Anharmonic zero-point energy of ClOI

In dimensionless normal coordinates q ∈ ℝ³, without rotational and Coriolis terms, model ClOI by H = Σωᵢ(pᵢ² + qᵢ²)/2 + V₃ + V₄ + 0.015Σqᵢ⁶, with pᵢ = −i∂ᵢ. In cm⁻¹, ω₁ = 678 (O–Cl stretch), ω₂ = 515 (O–I stretch) and ω₃ = 203 (bend), and

V₃ = −40q₁³ − 32q₁²q₂ − 13q₁²q₃ + 35q₁q₂² + 5.1q₁q₃² − 17q₂³ − 21q₂²q₃ − 2.4q₃³,
V₄ = 2.6q₁⁴ + 4.5q₁³q₂ − 0.49q₁²q₂² + 4.3q₁²q₂q₃ − 1.7q₁²q₃² − 4.1q₁q₂³ + q₂⁴ + 2.1q₂³q₃ + 0.42q₂²q₃² + 0.13q₃⁴.

These are the leading terms, rounded, of a fit to B3LYP/def2-TZVPP gradients, and the sextic wall is added by hand. Bound the lowest eigenvalue E. All claims are about this model, not about experiment.

Bounds, including any figure marked "at least", are rounded outwards (lower ones down, upper ones up), and the threshold for t is rounded up. Widths and percentages come from the printed numbers.

The wall is needed. Without it, the potential along q = t(0, −1, 1) is 359t² − 6.4t³ − 0.55t⁴, negative beyond t = 20.4, so a wave packet moved out there has arbitrarily low energy.

The harmonic ground state has energy 698, plus ¾(2.6 + 1 + 0.13) + ¼(−0.49 − 1.7 + 0.42) = 2.355 from V₄ and 0.084375 from the wall. So E ≤ 700.439375. At second order, V₃'s mean slopes lower this by 39.95²/1356 + 41.5²/1030 + 20.6²/406 = 3.894, and its three-quantum states by 1.176 (0.590 from q₁³). The result, 695.369, is no bound.

For polynomials Wᵢ(q), ‖(∂ᵢ + Wᵢ)ψ‖² ≥ 0 says that pᵢ² ≥ ∂ᵢWᵢ − Wᵢ². So E ≥ L if the potential plus Σωᵢ(∂ᵢWᵢ − Wᵢ²)/2 − L is a sum of squares. A semidefinite program finds W and a Gram matrix of size 20, which are then made exact and checked. The slack is the distance from L to the best upper bound, 695.460, relative to the 4.98 by which the harmonic state lies above that.

terms in Wᵢ | coefficients | L | slack | time
linear | 12 | 483.8 | 4250% | 100 ms
linear, and qᵢ², qᵢ³ | 18 | 643.6 | 1040% | 100 ms
any quadratic (without qᵢ³) | 30 | 632.6 | 1260% | 100 ms
cubic in qᵢ and one other mode | 48 | 694.3 | 23% | 100 ms
any cubic | 60 | 695.17 | 5.8% | 200 ms

Ritz's method gives E ≤ 696.61 with up to 2 quanta (10 states), 695.464 with up to 4 quanta (35 states) and 695.460 with up to 6 quanta (84 states). Up to 14 quanta change none of these digits.

The last certificate's largest terms are

W₁ ≈ 0.999q₁ − 0.059q₁² − 0.041 − 0.04q₁q₂ + 0.018q₂²
W₂ ≈ q₂ − 0.058 + 0.043q₁q₂ − 0.036q₂q₃ − 0.033q₂²
W₃ ≈ 0.998q₃ − 0.084 − 0.014q₁q₂ − 0.012q₂² − 0.012q₃²

To first order, −40q₁³ calls for 3·(−40)/2034 = −0.059 as the coefficient of q₁² in W₁; the optimum has −0.059. The dual program is a relaxation: it minimizes the energy over moments of q that obey just these inequalities. The next table gives the fall in L when one Wᵢ alone is kept linear, and uncertified moments for linear W / cubic W / the best Ritz state.

mode | loss | ⟨q⟩ | ⟨q²⟩ | ⟨q⁴⟩
1 (678) | 73 | 0.009 / 0.059 / 0.059 | 0.711 / 0.511 / 0.511 | 42.19 / 0.66 / 0.79
2 (515) | 32 | −0.016 / 0.080 / 0.080 | 0.731 / 0.511 / 0.510 | 40.47 / 0.71 / 0.79
3 (203) | 2.3 | 0.097 / 0.101 / 0.101 | 0.985 / 0.513 / 0.512 | 50.48 / 0.79 / 0.79

Of the first row's slack, the second row (one-mode terms) removes 75%, and the fourth (those and pairs of modes) 99.45%. For this model of ClOI, 695.17 ≤ E ≤ 695.460, a width of 0.042% of E. The harmonic value 698 is too high by at least 2.5, and the second-order one is not excluded. With the wall raised from 0.015, the same methods give [695.41, 695.65] (width 0.24) at 0.045 and [695.84, 696.29] (width 0.45) at 0.15.

Gaps and ratios use the printed bounds unless stated. Intermediate decimals and uncertified values are each rounded from full precision. The final lower bound is the row 'any cubic', and needs its whole certificate, not just the terms printed.